Temple and Schur bounds for Cr₄ as a cubane

All 4 sites are Cr³⁺ (s = 3/2). H = Σ J Sᵢ·Sⱼ over 6 bonds (model values, cm⁻¹):
J = 7 on 1–2
J = 6 on 1–4, 2–3, 2–4, 3–4
J = 5 on 1–3
Bound E(S), the lowest energy of total spin S, and find the ground state's spin.

Bounds are rounded outwards (lower ones down, upper ones up), and the terms of Schur's sum are rounded up. Errors and differences come from the printed numbers.

With S(…) summing spins, H is H₀ = 5 S₁·S₃ + 6 S(1,3)·S₄ + 6 S(1,3,4)·S₂ plus V = S₁·S₂. If S(1,3) and S(1,3,4) have spins a and b, H₀ has Kambe's levels ε = −0.5 a(a+1) + 3 S(S+1) − 41.25. Also S₁·S₂ ≥ −(3/2)×(3/2 + 1) = −3.75.

By Weyl, a sector's nth level is at least its nth ε − 3.75; ρ is this bound for n = 2. Its first Kambe state has ⟨H⟩ = η ≥ E, where each bond of V adds J × projection factors × the dot product of the groups it joins. V's squared elements w to other states follow from 6j symbols, and only nonzero ones are listed. Temple gives E ≥ η − Σw/(ρ − η) if η < ρ. The Schur complement gives E ≥ L if L < ρ and Σ w/(ε − 3.75 − L) ≤ η − L.

S = 0, 4 multiplets: (a, b) = (3, 3/2) at ε = −47.25, (2, 3/2) at −44.25, (1, 3/2) at −42.25, (0, 3/2) at −41.25.
  η = −47.25 + 1×(4/5)×(−15/4) = −50.25, and ρ = −48.
  To (2, 3/2) at −44.25: w = 63/80 = 0.7875
  Temple: E ≥ −50.25 − 0.7875/2.25 ≥ −50.600.
  Schur: L = −50.558 works, as 0.7875/2.558 ≤ 0.3079 ≤ 0.308.

S = 1, 9 multiplets: (a, b) = (3, 3/2) at ε = −41.25, (3, 5/2) at −41.25, (2, 1/2) at −38.25, (2, 3/2) at −38.25, …
  η = −41.25 + 1×(4/5)×(−11/4) = −43.45. The lowest ε is degenerate, so Weyl's E ≥ −45 stands.

Diagonalization certifies −50.43119 ≤ E(0) ≤ −50.43118. Errors from that upper end, relative to η − E ≈ −50.25 + 50.43118 = 0.18118, with Schur and Ritz keeping the lowest Kambe states exactly:
  Weyl: ≥ −51 (314%)
  Temple: ≥ −50.600 (93%)
  1 state: ≥ −50.558 (70%), ≤ −50.25 (100%)
  2 states: ≥ −50.4398 (4.8%), ≤ −50.418 (7.3%)
  3 states: ≥ −50.43188 (0.39%), ≤ −50.43029 (0.49%)
Second-order perturbation theory, −50.25 − 0.7875/3 ≈ −50.513, is too low by 45% of η − E.

For other spins Weyl gives E(2) ≥ −33 from (3, 3/2), E(3) ≥ −15 from (3, 3/2), E(4) ≥ 9 from (3, 5/2), and no less for the rest. So S = 0 is lowest, by between −45 + 50.43118 = 5.43118 and −43.45 + 50.43119 = 6.98119 cm⁻¹.